# Decoupling the two spins with squares of Cholesky vectors: one B≡O bond of metaboric acid with its B–O3 bond stretched to 1.35 Å

Metaboric acid (BHO₂, SMILES OB=O, with its heavy atoms numbered from the left), with its B–O3 bond stretched from 1.20 to 1.35 Å. It lies in the xy plane. We keep 6 electrons in 6 localized RHF/def2-SVP orbitals, and freeze the other 16. Filled in the mean field: 1 = σ(B–O3), 2 = πz(B–O3), 3 = π(B–O3). Empty: 4 = π*(B–O3), 5 = πz*(B–O3), 6 = σ*(B–O3). The exchange integrals (pq|pq) listed below are rounded up, to keep the repulsion positive.

H = Σ h_pq E_pq + ½ Σ (pq|rs) (E_pq E_rs − δ_qr E_ps), where E_pq = a†_p↑ a_q↑ + a†_p↓ a_q↓. It is defined by these rounded integrals, in millihartree, with h_pq = h_qp and (pq|rs) = (qp|rs) = (rs|pq). Any others are zero.
h11 = −4249, h22 = −3449, h33 = −3420, h44 = −2238, h55 = −2176, h66 = −2587, h13 = −7, h16 = 610, h25 = 505, h34 = 530, h36 = 1, h46 = −5
(11|11) = 834, (11|22) = 636, (11|33) = 630, (11|44) = 477, (11|55) = 468, (11|66) = 674, (22|22) = 653, (22|33) = 587, (22|44) = 405, (22|55) = 418, (22|66) = 547, (33|33) = 637, (33|44) = 430, (33|55) = 394, (33|66) = 543, (44|44) = 468, (44|55) = 427, (44|66) = 457, (55|55) = 464, (55|66) = 449, (66|66) = 593
(12|12) = 83, (13|13) = 83, (14|14) = 24, (15|15) = 23, (16|16) = 153, (23|23) = 29, (24|24) = 10, (25|25) = 94, (26|26) = 33, (34|34) = 103, (35|35) = 9, (36|36) = 33, (45|45) = 20, (46|46) = 39, (56|56) = 39
(11|13) = 2, (11|16) = −131, (11|25) = −80, (11|34) = −84, (11|36) = −1, (11|46) = −2, (22|13) = 2, (22|16) = −131, (22|25) = −134, (22|34) = −121, (22|46) = −2, (33|13) = 2, (33|14) = −1, (33|16) = −126, (33|25) = −111, (33|34) = −135, (33|36) = −1, (33|46) = −2, (44|14) = 1, (44|16) = 5, (44|25) = 3, (44|34) = 10, (44|36) = 1, (44|46) = 1, (55|13) = −1, (55|16) = 10, (55|25) = 15, (55|34) = 9, (55|36) = −1, (66|13) = 1, (66|16) = −85, (66|25) = −54, (66|34) = −56, (66|46) = −1
(12|15) = −4, (12|26) = −18, (12|35) = −1, (12|56) = 44, (13|14) = −5, (13|16) = −2, (13|25) = −1, (13|34) = −2, (13|36) = −16, (13|46) = 45, (14|36) = 24, (14|46) = 11, (15|26) = 24, (15|45) = 1, (15|56) = 13, (16|25) = 91, (16|34) = 95, (16|46) = 2, (23|24) = −10, (23|35) = −9, (23|45) = 12, (24|35) = 9, (24|45) = 3, (25|34) = 80, (25|46) = 1, (26|45) = 1, (26|56) = 3, (34|36) = −1, (34|46) = 1, (35|45) = 4, (35|56) = −1, (36|46) = 3, (45|56) = 1

Proved bounds are rounded outwards, and the gaps between them come from the printed numbers. Means, estimates and other approximate numbers below are rounded one at a time, so a list of them can miss its exact total in the last digit, and one that shows as zero may just be small. The bounds and gains that are used to compare choices come from unrounded coefficients, so a proof with rounded ones can differ from them. Choices that are combined are tuned again together, so their gains do not simply add.

The aim is to bound the lowest energy E of 6 electrons from below. Every level has a state with three electrons of each spin. One spin then has 20 states, against 400 for both together. So the plan is to pay for the repulsion between opposite spins with squares, and to solve what is left for each spin exactly.

## A trial state

H is small enough to diagonalize numerically, so we use the ground state and its energy to choose a short trial state, allowing up to seven configurations and 26 determinants in all. For an upper bound, mix these configurations, where |2↑↑↓↓0⟩ means a†_1↑ a†_1↓ a†_2↑ a†_3↑ a†_4↓ a†_5↓ acting on the vacuum, and so on:
φ1 = |222000⟩
φ2 = |2↑↑↓↓0⟩ − |2↑↓↑↓0⟩ − |2↓↑↓↑0⟩ + |2↓↓↑↑0⟩
φ3 = |↑2↑↓0↓⟩ − 2|↑2↓↑0↓⟩ + |↑2↓↓0↑⟩ + |↓2↑↑0↓⟩ − 2|↓2↑↓0↑⟩ + |↓2↓↑0↑⟩
φ4 = |↑↑20↓↓⟩ − 2|↑↓20↑↓⟩ + |↑↓20↓↑⟩ + |↓↑20↑↓⟩ − 2|↓↑20↓↑⟩ + |↓↓20↑↑⟩
φ5 = |022002⟩
φ6 = |220200⟩
φ7 = |202020⟩
The determinant |222000⟩ has the energy −2·4249 − 2·3449 − 2·3420 + 834 + 653 + 637 + 4·636 + 4·630 + 4·587 − 2·83 − 2·83 − 2·29 = −13090. By the Slater–Condon rules, the lower triangle of ⟨φi|H + 13090|φj⟩ is
φ1: 0
φ2: 302, 4704
φ3: 570, 828, 22668
φ4: 546, 870, 1296, 22806
φ5: 153, 0, 300, 282, 2579
φ6: 103, 296, 300, 0, 0, 1011
φ7: 94, 296, 0, 282, 0, 0, 1073
Take ψ = 200 φ1 − 9 φ2 − 4 φ3 − 4 φ4 − 11 φ5 − 16 φ6 − 13 φ7. Then ⟨ψ|H + 13090|ψ⟩ = −2395996 and ⟨ψ|ψ⟩ = 41254, so E ≤ −13090 − 2395996/41254 ≤ −13148.0.

## The repulsion between the spins

For one spin, let δn1 be the occupation of orbital 1 less its value in φ1, let T12 = a†_1 a_2 + a†_2 a_1, and so on, and let X_pq be δn_p for p = q and T_pq for p < q. Then
H = −5830 + H↑ + H↓ + C, with C = Σ (pq|rs) X_pq↑ X_rs↓.
Here H↑ has all the terms that act only on up electrons, along with the mean field of the down electrons in φ1, and likewise H↓. Eliminate δn6, since the δn add up to zero, and factorize C by Cholesky's method, each time taking the largest remaining diagonal element among the T that excite φ1. Stop at a limit of seven vectors. With the vectors rounded, and their weights lowered to keep the rest positive,
C = 152 L1↑ L1↓ + 44 L2↑ L2↓ + 32 L3↑ L3↓ + 32 L4↑ L4↓ + 27 L5↑ L5↓ + 9 L6↑ L6↓ + 6 L7↑ L7↓ + C′
L1 = T16 − 0.3 δn1 − 0.3 δn2 − 0.27 δn3 + 0.59 δn4 + 0.62 δn5 − 0.01 T13 + 0.59 T25 + 0.62 T34 + 0.01 T46
L2 = T34 + 0.01 δn1 − 0.82 δn2 − 1.2 δn3 + 0.23 δn4 + 0.15 δn5 − 0.02 T13 + 0.02 T16 + 0.55 T25 − 0.02 T36
L3 = T26 − 0.55 T12 + 0.73 T15 + 0.03 T45 + 0.09 T56
L4 = T36 − 0.03 δn1 − 0.02 δn2 − 0.06 δn3 + 0.04 δn4 − 0.03 δn5 − 0.49 T13 + 0.73 T14 + 0.01 T25 + 0.09 T46
L5 = T25 + 0.02 δn1 − 1.2 δn2 − 0.13 δn3 − 0.05 δn4 + 0.35 δn5 + 0.02 T13 − 0.01 T14 + 0.03 T16 + 0.01 T34 + 0.01 T36
L6 = T24 − T23 + 0.9 T35 + 0.3 T45
L7 = T14 + 0.1 δn1 + 0.02 δn2 + 0.05 δn3 + 0.01 δn4 + 0.11 δn5 + 0.93 T13 + 0.01 T25 + 0.09 T36 + 1.28 T46
Exact elimination shows that the matrix of C′ is positive too, so C′ is a sum of more such terms.

## The plain squares

The square (L↑ + L↓)² shows that L↑ L↓ ≥ −½ L↑² − ½ L↓². Using this for every term cancels the repulsion within each spin too, and leaves each spin the one-electron operator
F = −3871 − 649 δn1 − 148 δn2 − 159 δn3 + 54 δn4 + 59.5 δn5 + 496 δn6 + 3 T13 − 3 T14 − 53 T16 − 82 T25 − 83.5 T34 − 1.5 T36 − 17 T46
Its lowest eigenvalue, rounded down and checked in exact arithmetic, gives Onsager's bound, E ≥ −5830 − 2·3930.9 = −13691.8, which is about 543.8 below the upper bound. In φ1, each T_ia from a filled to an empty orbital has ⟨T_ia²⟩ = 1, so these squares have the mean Σ (ia|ia) = 24 + 23 + 153 + 10 + 94 + 33 + 103 + 9 + 33 = 482.

## Squares that nearly vanish

Let A be the anti-Hermitian partner of L, with a†_i a_a − a†_a a_i in place of each such T_ia, and no other terms. Then L + A annihilates φ1. For any w > 0 and any y,
w |L↑ + y A↑ + L↓/4w|² = ½ L↑ L↓ + w |L↑ + y A↑|² + L↓²/16w,
where |B|² = B†B, and the same square with the spins exchanged pays for the other half. The plain square has w = ¼ and y = 0. With y near 1, a larger w lowers φ1 less, but lowers the state that L excites more. Suppose that L has the weight K, and that the state excited by its first T lies Δ above φ1 in F. If nothing else mattered, the best values would be w = √(Δ² + K²)/4K and y = Δ/√(Δ² + K²), and would raise the bound by K + Δ − √(Δ² + K²).

That estimate takes each vector alone, and ignores all other states and terms. The last column is what each really adds to those above it, with every w and y tuned (computed, not proved).

| vector | K | Δ | estimated w | estimated gain | computed gain |
| --- | --- | --- | --- | --- | --- |
| L1 | 152 | 1145 | 1.9 | 142.0 | 175.9 |
| L2 | 44 | 213 | 1.2 | 39.5 | 38.5 |
| L3 | 32 | 644 | 5.0 | 31.2 | 50.0 |
| L4 | 32 | 655 | 5.1 | 31.2 | 46.3 |
| L5 | 27 | 207.5 | 1.9 | 25.3 | 21.0 |
| L6 | 9 | 202 | 5.6 | 8.8 | 24.9 |
| L7 | 6 | 703 | 29.3 | 6.0 | 1.0 |

Treat L1, L2, L3, L4, L5 and L6, and keep the plain squares for the rest. Each spin is then left with the matrix F − Σ K (w |L + y A|² + L²/16w − ½ L²). Rounding can spoil the best w and y, so for a proof we tune them three times, with different safety margins, and keep the best rounded set.
Tuning gives (w, y) = (0.32, 0.86) for L1, (w, y) = (0.29, 0.87) for L2, (w, y) = (1.53, 1.19) for L3, (w, y) = (1.41, 1.17) for L4, (w, y) = (0.33, 1.11) for L5 and (w, y) = (1.34, 1.5) for L6. With one spin's occupations written in a row, the lowest diagonal elements of its matrix are then about
111000: −3726, 110100: −3663, 101100: −3696, 110010: −3663, 101010: −3674, 100110: −3725, 100101: −3600, 100011: −3585
Its lowest eigenvector has a weight of about 0.55 on the mean field, and its lowest eigenvalue is at least −3752.6. So E ≥ −5830 − 2·3752.6 = −13335.2.

The lower bound is at most 187.2 below the upper bound. Evaluating each nonnegative part in ψ shows where that slack lies.

| part | slack |
| --- | --- |
| the squares for L1 | 51.8 |
| the squares for L2 | 16.6 |
| the squares for L3 | 6.5 |
| the squares for L4 | 5.7 |
| the squares for L5 | 9.0 |
| the squares for L6 | 8.9 |
| the plain squares for the rest of C | 23.5 |
| each spin's matrix, above its lowest eigenvalue | 65.1 |
| rounding of the total and of the rows above | 0.1 |

## Recentring

Each spin can now move away from the mean field without paying for the repulsion between the two spins' displacements. To make it pay, measure each X from a new centre x. Then
C = Σ (pq|rs) [(X↑ − x)_pq (X↓ − x)_rs + x_pq (X↑ + X↓ − x)_rs].
Treat the first term as before, with the same A, and give each spin its own linear term and half of the constant. The best centres are the means of the X in the lowest state, or mixture of states, that results.

In the present eigenvector, the largest means are about −0.23 for δn3, 0.76 for T25 and 0.77 for T34. With every vector treated, and the centres tuned to suit, going back to the plain square would lose about 4.2 for L7 (computed, not proved). So treat the same vectors as before. For that choice, a numerical search leads to the centres −0.07 for δn2, −0.06 for δn3, 0.06 for δn4, 0.07 for δn5, −0.01 for T13, −0.02 for T16, −0.04 for T25, 0.01 for T34 and 0.01 for T46.
Tuning gives (w, y) = (0.48, 0.76) for L1, (w, y) = (0.36, 0.68) for L2, (w, y) = (1.55, 1.04) for L3, (w, y) = (1.59, 1.05) for L4, (w, y) = (0.4, 0.84) for L5 and (w, y) = (1.29, 1.36) for L6. With one spin's occupations written in a row, the lowest diagonal elements of its matrix are then about
111000: −3709, 110100: −3633, 101100: −3640, 110010: −3608, 101010: −3640, 100110: −3683, 100101: −3533, 100011: −3516
Its lowest eigenvector has a weight of about 0.75 on the mean field, and its lowest eigenvalue is at least −3709.1. So E ≥ −5830 − 2·3709.1 = −13248.2.

The lower bound is at most 100.2 below the upper bound. Evaluating each nonnegative part in ψ shows where that slack lies.

| part | slack |
| --- | --- |
| the squares for L1 | 31.4 |
| the squares for L2 | 15.9 |
| the squares for L3 | 3.2 |
| the squares for L4 | 3.1 |
| the squares for L5 | 7.7 |
| the squares for L6 | 5.1 |
| the plain squares for the rest of C | 24.2 |
| each spin's matrix, above its lowest eigenvalue | 9.7 |
| rounding of the total and of the rows above | −0.1 |

## Result

So −13248.2 ≤ E ≤ −13148.0 is proved for this Hamiltonian. The window is 100.2 millihartree wide, against the 58 by which the upper bound lies below the mean-field determinant. Diagonalizing in floating point gives E ≈ −13160.6, which isn't part of the proof.

# The same method for 6 electrons in 6 orbitals of metaboric acid with its B–O3 bond stretched to 1.85 Å

Metaboric acid (BHO₂, SMILES OB=O, with its heavy atoms numbered from the left), with its B–O3 bond stretched from 1.20 to 1.85 Å. It lies in the xy plane. We keep 6 electrons in 6 localized RHF/def2-SVP orbitals, and freeze the other 16. Filled in the mean field: 1 = σ(B–O3), 2 = pz(O3), 3 = px(O3). Empty: 4 = p(B), 5 = pz(B), 6 = σ*(B–O3). The exchange integrals (pq|pq) listed below are rounded up, to keep the repulsion positive.

H = Σ h_pq E_pq + ½ Σ (pq|rs) (E_pq E_rs − δ_qr E_ps), where E_pq = a†_p↑ a_q↑ + a†_p↓ a_q↓. It is defined by these rounded integrals, in millihartree, with h_pq = h_qp and (pq|rs) = (qp|rs) = (rs|pq). Any others are zero.
h11 = −2861, h22 = −3303, h33 = −3291, h44 = −1751, h55 = −1702, h66 = −2956, h13 = −5, h14 = −4, h16 = 660, h25 = 314, h34 = 335, h36 = −2, h46 = −10
(11|11) = 540, (11|22) = 456, (11|33) = 455, (11|44) = 410, (11|55) = 404, (11|66) = 521, (22|22) = 726, (22|33) = 652, (22|44) = 286, (22|55) = 287, (22|66) = 598, (33|33) = 718, (33|44) = 295, (33|55) = 280, (33|66) = 595, (44|44) = 469, (44|55) = 424, (44|66) = 358, (55|55) = 466, (55|66) = 352, (66|66) = 634
(12|12) = 24, (13|13) = 25, (14|14) = 47, (15|15) = 46, (16|16) = 153, (23|23) = 35, (24|24) = 4, (25|25) = 34, (26|26) = 30, (34|34) = 38, (35|35) = 3, (36|36) = 30, (45|45) = 22, (46|46) = 30, (56|56) = 29
(11|13) = 1, (11|14) = 1, (11|16) = −10, (11|25) = −10, (11|34) = −11, (11|46) = 2, (22|13) = 1, (22|14) = 1, (22|16) = −173, (22|25) = −106, (22|34) = −97, (22|46) = 3, (33|13) = 1, (33|14) = 1, (33|16) = −170, (33|25) = −90, (33|34) = −112, (33|46) = 3, (44|13) = 2, (44|14) = 4, (44|16) = 75, (44|25) = 23, (44|34) = 33, (44|46) = 2, (55|13) = 1, (55|14) = 1, (55|16) = 76, (55|25) = 31, (55|34) = 27, (66|13) = 1, (66|16) = −132, (66|25) = −62, (66|34) = −66, (66|46) = 3
(12|15) = 15, (12|26) = −18, (12|45) = 1, (12|56) = 17, (13|14) = 15, (13|36) = −18, (13|46) = 18, (14|34) = 1, (14|36) = 10, (14|46) = 34, (15|26) = 9, (15|45) = 1, (15|56) = 34, (16|25) = 58, (16|34) = 62, (16|46) = −2, (23|24) = −8, (23|35) = −7, (23|45) = 4, (24|35) = 3, (24|45) = 3, (25|34) = 30, (25|46) = −1, (26|56) = −3, (35|45) = 4, (36|46) = −3, (45|56) = 1

The aim is to bound the lowest energy E of 6 electrons from below. Every level has a state with three electrons of each spin. One spin then has 20 states, against 400 for both together.

## A trial state

H is small enough to diagonalize numerically, so we use the ground state and its energy to choose a short trial state, allowing up to seven configurations and 26 determinants in all. For an upper bound, mix these configurations, where |↑2↓↑0↓⟩ means a†_1↑ a†_2↑ a†_2↓ a†_3↓ a†_4↑ a†_6↓ acting on the vacuum, and so on:
φ1 = |222000⟩
φ2 = |022002⟩
φ3 = |↑2↑↓0↓⟩ − 2|↑2↓↑0↓⟩ + |↑2↓↓0↑⟩ + |↓2↑↑0↓⟩ − 2|↓2↑↓0↑⟩ + |↓2↓↑0↑⟩
φ4 = |↑↑20↓↓⟩ − 2|↑↓20↑↓⟩ + |↑↓20↓↑⟩ + |↓↑20↑↓⟩ − 2|↓↑20↓↑⟩ + |↓↓20↑↑⟩
φ5 = |22↑↓00⟩ − |22↓↑00⟩
φ6 = |↑2200↓⟩ − |↓2200↑⟩
φ7 = |2↑20↓0⟩ − |2↓20↑0⟩
The determinant |222000⟩ has the energy −2·2861 − 2·3303 − 2·3291 + 540 + 726 + 718 + 4·456 + 4·455 + 4·652 − 2·24 − 2·25 − 2·35 = −10842. By the Slater–Condon rules, the lower triangle of ⟨φi|H + 10842|φj⟩ is
φ1: 0
φ2: 153, 1010
φ3: 372, 264, 8088
φ4: 348, 246, 492, 8268
φ5: 0, 0, 1470, 0, 684
φ6: 0, −244, −330, −312, 212, 1184
φ7: 0, 0, 0, 1494, 112, 198, 716
Take ψ = 100 φ1 − 14 φ2 − 6 φ3 − 5 φ4 + 11 φ5 − 9 φ6 + 10 φ7. Then ⟨ψ|H + 10842|ψ⟩ = −690016 and ⟨ψ|ψ⟩ = 11532, so E ≤ −10842 − 690016/11532 ≤ −10901.8.

## The repulsion between the spins

For one spin, let δn1 be the occupation of orbital 1 less its value in φ1, let T12 = a†_1 a_2 + a†_2 a_1, and so on, and let X_pq be δn_p for p = q and T_pq for p < q. Then
H = −5110 + H↑ + H↓ + C, with C = Σ (pq|rs) X_pq↑ X_rs↓.
Eliminate δn6, since the δn add up to zero, and factorize C by Cholesky's method, each time taking the largest remaining diagonal element among the T that excite φ1. Stop at a limit of seven vectors. With the vectors rounded, and their weights lowered to keep the rest positive,
C = 151 L1↑ L1↓ + 46 L2↑ L2↓ + 45 L3↑ L3↓ + 27 L4↑ L4↓ + 27 L5↑ L5↓ + 12 L6↑ L6↓ + 9 L7↑ L7↓ + C′
L1 = T16 + 0.8 δn1 − 0.27 δn2 − 0.25 δn3 + 1.35 δn4 + 1.36 δn5 + 0.38 T25 + 0.41 T34 − 0.01 T46
L2 = T14 + 0.02 δn1 + 0.02 δn2 + 0.02 δn3 + 0.09 δn4 + 0.02 δn5 + 0.32 T13 + 0.02 T34 + 0.21 T36 + 0.72 T46
L3 = T15 + 0.33 T12 + 0.2 T26 + 0.02 T45 + 0.74 T56
L4 = T26 − 0.74 T12 − 0.01 T45 − 0.34 T56
L5 = T36 − 0.01 δn1 − 0.01 δn2 − 0.01 δn3 − 0.03 δn4 − 0.01 δn5 − 0.75 T13 + 0.01 T14 − 0.01 T34 − 0.36 T46
L6 = T34 + 0.43 δn1 − 1.14 δn2 − 2.42 δn3 + 1.22 δn4 + 0.7 δn5 − 0.04 T13 + 0.01 T14 + 0.01 T16 + 0.51 T25 + 0.01 T36 − 0.01 T46
L7 = T25 + 0.38 δn1 − 2.37 δn2 + 0.13 δn3 + 0.01 δn4 + 1.18 δn5 + 0.03 T13 − 0.01 T14 + 0.06 T16 + 0.04 T34 − 0.01 T36 − 0.04 T46
Exact elimination shows that the matrix of C′ is positive too, so C′ is a sum of more such terms.

## The plain squares

The square (L↑ + L↓)² shows that L↑ L↓ ≥ −½ L↑² − ½ L↓². Using this for every term cancels the repulsion within each spin too, and leaves each spin the one-electron operator
F = −3058.5 − 376.5 δn1 − 61.5 δn2 − 65.5 δn3 − 74 δn4 − 60 δn5 + 19 δn6 − 0.5 T13 + 9 T16 − 64.5 T25 − 69.5 T34 − 2 T36 + 3 T46
Its lowest eigenvalue, rounded down and checked in exact arithmetic, gives Onsager's bound, E ≥ −5110 − 2·3196.4 = −11502.8, which is about 601.0 below the upper bound. In φ1, each T_ia from a filled to an empty orbital has ⟨T_ia²⟩ = 1, so these squares have the mean Σ (ia|ia) = 47 + 46 + 153 + 4 + 34 + 30 + 38 + 3 + 30 = 385.

## Squares that nearly vanish

The last column is what each really adds to those above it, with every w and y tuned (computed, not proved).

| vector | K | Δ | estimated w | estimated gain | computed gain |
| --- | --- | --- | --- | --- | --- |
| L1 | 151 | 395.5 | 0.7 | 123.2 | 128.3 |
| L2 | 46 | 302.5 | 1.7 | 42.5 | 6.0 |
| L3 | 45 | 316.5 | 1.8 | 41.8 | 6.4 |
| L4 | 27 | 80.5 | 0.8 | 22.6 | 1.3 |
| L5 | 27 | 84.5 | 0.8 | 22.8 | 0.8 |
| L6 | 12 | −8.5 | no room | no room | 7.5 |
| L7 | 9 | 1.5 | 0.3 | 1.4 | 5.1 |

Treat L1, and keep the plain squares for the rest.
Tuning gives (w, y) = (0.27, 0.87) for L1. With one spin's occupations written in a row, the lowest diagonal elements of its matrix are then about
111000: −3006, 110100: −3039, 101100: −3032, 110010: −3014, 101010: −3026, 100110: −3060, 100101: −3004, 100011: −2988
Its lowest eigenvector has a weight of about 0.09 on the mean field, and its lowest eigenvalue is at least −3132.3. So E ≥ −5110 − 2·3132.3 = −11374.6.

The lower bound is at most 472.8 below the upper bound.

| part | slack |
| --- | --- |
| the squares for L1 | 40.2 |
| the plain squares for the rest of C | 194.8 |
| each spin's matrix, above its lowest eigenvalue | 237.7 |
| rounding of the total and of the rows above | 0.1 |

## Recentring

Each spin can now move away from the mean field without paying for the repulsion between the two spins' displacements. To make it pay, measure each X from a new centre x.

In the present eigenvector, the largest means are about −0.67 for δn3, 0.95 for T25 and 0.92 for T34. With every vector treated, and the centres tuned to suit, going back to the plain square would lose about 23.0 for L2, 23.0 for L3, 10.1 for L4, 9.2 for L5, 13.1 for L6 and 9.0 for L7 (computed, not proved). So treat L2, L3, L4, L5, L6 and L7 too. For that choice, a numerical search leads to the centres −0.07 for δn1, −0.09 for δn2, −0.11 for δn3, 0.11 for δn4, 0.09 for δn5, 0.07 for δn6, 0.01 for T13, −0.01 for T14, −0.37 for T16, 0.17 for T25, 0.25 for T34 and 0.02 for T36.
Tuning gives (w, y) = (0.37, 0.7) for L1, (w, y) = (0.48, 0.91) for L2, (w, y) = (0.5, 0.91) for L3, (w, y) = (0.47, 0.76) for L4, (w, y) = (0.44, 0.74) for L5, (w, y) = (0.33, 0.89) for L6 and (w, y) = (0.34, 1.08) for L7. With one spin's occupations written in a row, the lowest diagonal elements of its matrix are then about
111000: −2954, 110100: −2923, 101100: −2914, 101010: −2919, 100110: −2923, 110001: −2918, 101001: −2930, 100101: −2920
Its lowest eigenvector has a weight of about 0.83 on the mean field, and its lowest eigenvalue is at least −2967.9. So E ≥ −5110 − 2·2967.9 = −11045.8.

The lower bound is at most 144.0 below the upper bound.

| part | slack |
| --- | --- |
| the squares for L1 | 29.4 |
| the squares for L2 | 11.7 |
| the squares for L3 | 11.0 |
| the squares for L4 | 7.0 |
| the squares for L5 | 7.5 |
| the squares for L6 | 18.2 |
| the squares for L7 | 7.7 |
| the plain squares for the rest of C | 28.5 |
| each spin's matrix, above its lowest eigenvalue | 23.0 |

## Result

So −11045.8 ≤ E ≤ −10901.8 is proved for this Hamiltonian. The window is 144.0 millihartree wide, against the 59.8 by which the upper bound lies below the mean-field determinant. Diagonalizing in floating point gives E ≈ −10920.8, which isn't part of the proof.